The order of the low levels of LiH₂³⁺ (isosceles triangle with apex angle 120°, R = 2.5 bohr)

Two electrons move in the continuum around fixed nuclei: H(1) and H(2) are each a distance R from Li, at an angle of 120°, where R = 2.5. In atomic units Ĥ = h₁ + h₂ + 1/r₁₂, with h = −∇²/2 − 1/r_H(1) − 3/r_Li − 1/r_H(2). Energies omit the nuclear repulsion, 2·3/2.5 + 1/4.33 ≈ 2.631. The point group is C2v, with H(1) at (0, 2.17, −0.75), Li at (0, 0, 0.50) and H(2) at (0, −2.17, −0.75). Levels are numbered 1¹A₁, 2¹A₁, … in each sector. How much of their order can be proved?

Bounds are rounded outwards (lower ones down, upper ones up). Gaps come from the printed numbers.

The states of h below −0.566 are counted by the eigenvalues above 1 of its Birman–Schwinger kernel. Expanding that in 1950 Sturmians, with a bound on the rest, shows that eigenvalue number 31 is at most 0.98, so there are only 30: 13×a₁ + 7×b₂ + 7×b₁ + 3×a₂. Gaussian orbitals |i⟩ approximate those, and 7×a₁ + 4×b₂ + 3×b₁ + a₂ more allow for correlation. Bounds on their residuals prove h ≥ Σ eᵢ|i⟩⟨i| − 0.566(1 − P), where P projects on all 45. These are the main ones used below, with their radius about the centre of charge, their mean inverse distance from each kind of centre (which shows where they sit) and their e:

orbital | √⟨r²⟩ | ⟨1/r_H(1)⟩ | ⟨1/r_Li⟩ | e
1a₁ | 0.757 | 0.40 | 3.01 | −5.312
2a₁ | 1.89 | 0.58 | 0.69 | −2.124
1b₂ | 1.94 | 0.58 | 0.66 | −2.104
1b₁ | 1.74 | 0.37 | 0.79 | −1.859
3a₁ | 2.1 | 0.35 | 0.78 | −1.784
2b₂ | 2.5 | 0.57 | 0.58 | −1.461
4a₁ | 2.5 | 0.57 | 0.56 | −1.426
5a₁ | 2.9 | 0.38 | 0.45 | −1.186
1a₂ | 2.8 | 0.38 | 0.41 | −1.175

Without repulsion a configuration has its bare energy, the sum of its e. A state with an electron outside P is only known to lie above −5.312 − 0.566 = −5.878, a ceiling on every bound from these orbitals. Bazley's projection restores part of the repulsion: by Cauchy–Schwarz, 1/r₁₂ is at least the operator that is (Q r₁₂ Q)⁻¹ on a set Q of configurations and 0 elsewhere, so that replacement lowers every level. Here Q holds all 2025 products, and the true Ĥ in the same space gives upper bounds (31 s). Each gap is relative to the level's distance below the one-electron ion at −5.301.

level | leading configuration (uncertified) | its bare energy | lower | upper | gap
1¹A₁ | (1a₁)² 96% | −5.312 − 5.312 = −10.624 | −9.016 | −8.874 | 4.0%
1³A₁ | 1a₁ 2a₁ 94% | −5.312 − 2.124 = −7.436 | −6.911 | −6.893 | 1.1%
1³B₂ | 1a₁ 1b₂ 93% | −5.312 − 2.104 = −7.416 | −6.874 | −6.857 | 1.1%
2¹A₁ | 1a₁ 2a₁ 88% | −5.312 − 2.124 = −7.436 | −6.863 | −6.835 | 1.8%
1¹B₂ | 1a₁ 1b₂ 89% | −5.312 − 2.104 = −7.416 | −6.854 | −6.833 | 1.4%
1³B₁ | 1a₁ 1b₁ 92% | −5.312 − 1.859 = −7.171 | −6.537 | −6.518 | 1.6%
1¹B₁ | 1a₁ 1b₁ 87% | −5.312 − 1.859 = −7.171 | −6.495 | −6.469 | 2.2%
2³A₁ | 1a₁ 3a₁ 91% | −5.312 − 1.784 = −7.096 | −6.489 | −6.471 | 1.5%
3¹A₁ | 1a₁ 3a₁ 83% | −5.312 − 1.784 = −7.096 | −6.441 | −6.415 | 2.3%
3³A₁ | 1a₁ 4a₁ 91% | −5.312 − 1.426 = −6.738 | −6.291 | −6.268 | 2.4%
2³B₂ | 1a₁ 2b₂ 86% | −5.312 − 1.461 = −6.773 | −6.267 | −6.242 | 2.7%
4¹A₁ | 1a₁ 4a₁ 77% | −5.312 − 1.426 = −6.738 | −6.259 | −6.229 | 3.2%
2¹B₂ | 1a₁ 2b₂ 76% | −5.312 − 1.461 = −6.773 | −6.237 | −6.205 | 3.5%
4³A₁ | 1a₁ 5a₁ 78% | −5.312 − 1.186 = −6.498 | −6.118 | −6.098 | 2.5%
1³A₂ | 1a₁ 1a₂ 93% | −5.312 − 1.175 = −6.487 | −6.112 | −6.094 | 2.3%
1¹A₂ | 1a₁ 1a₂ 93% | −5.312 − 1.175 = −6.487 | −6.111 | −6.093 | 2.3%
5¹A₁ | 1a₁ 5a₁ 68% | −5.312 − 1.186 = −6.498 | −6.095 | −6.067 | 3.7%

The same calculation puts every other level at −6.057 or above, so exactly 9·1 + 8·3 = 33 states lie lower, counting each level's spin and spatial degeneracy. The proved order is 1¹A₁ < 1³A₁ < {1³B₂, 2¹A₁, 1¹B₂} < 1³B₁ < {1¹B₁, 2³A₁} < 3¹A₁ < 3³A₁ < {2³B₂, 4¹A₁, 2¹B₂} < {4³A₁, 1³A₂, 1¹A₂, 5¹A₁}, with chains of overlapping enclosures in braces. Within braces, 1³B₂ lies below 1¹B₂; 2³B₂ lies below 2¹B₂; 4³A₁ lies below 5¹A₁. Repulsion puts 3³A₁ below 2¹B₂, although 1a₁ 4a₁ starts 0.035 above 1a₁ 2b₂.

Separate Temple–Lehmann bounds with correlated Gaussians narrow 1¹A₁ to [−8.88304015, −8.88303361], 1³A₁ to [−6.894303, −6.894195] and 1³B₂ to [−6.8585526, −6.8584672].

Where one configuration makes up at least half of both a triplet and a singlet of the same symmetry, the best of these enclosures test Hund's rule. The means are those of the pure configuration in each spin:

configuration | levels | ⟨r₁₂⟩ | ⟨1/r₁₂⟩ | singlet − triplet | lower level
1a₁ 2a₁ | 1³A₁, 2¹A₁ | 2.04, 1.99 | 0.578, 0.679 | [0.031195, 0.059303] | triplet
1a₁ 1b₂ | 1³B₂, 1¹B₂ | 1.98, 1.91 | 0.607, 0.677 | [0.0044672, 0.0255526] | triplet
1a₁ 1b₁ | 1³B₁, 1¹B₁ | 1.71, 1.61 | 0.705, 0.818 | [0.023, 0.068] | triplet
1a₁ 3a₁ | 2³A₁, 3¹A₁ | 1.81, 1.74 | 0.664, 0.785 | [0.030, 0.074] | triplet
1a₁ 4a₁ | 3³A₁, 4¹A₁ | 2.52, 2.51 | 0.474, 0.533 | [0.009, 0.062] | triplet
1a₁ 2b₂ | 2³B₂, 2¹B₂ | 2.41, 2.37 | 0.533, 0.598 | [0.005, 0.062] | triplet
1a₁ 5a₁ | 4³A₁, 5¹A₁ | 2.97, 2.96 | 0.419, 0.451 | [0.003, 0.051] | triplet
1a₁ 1a₂ | 1³A₂, 1¹A₂ | 2.78, 2.78 | 0.412, 0.415 | [−0.017, 0.019] | undecided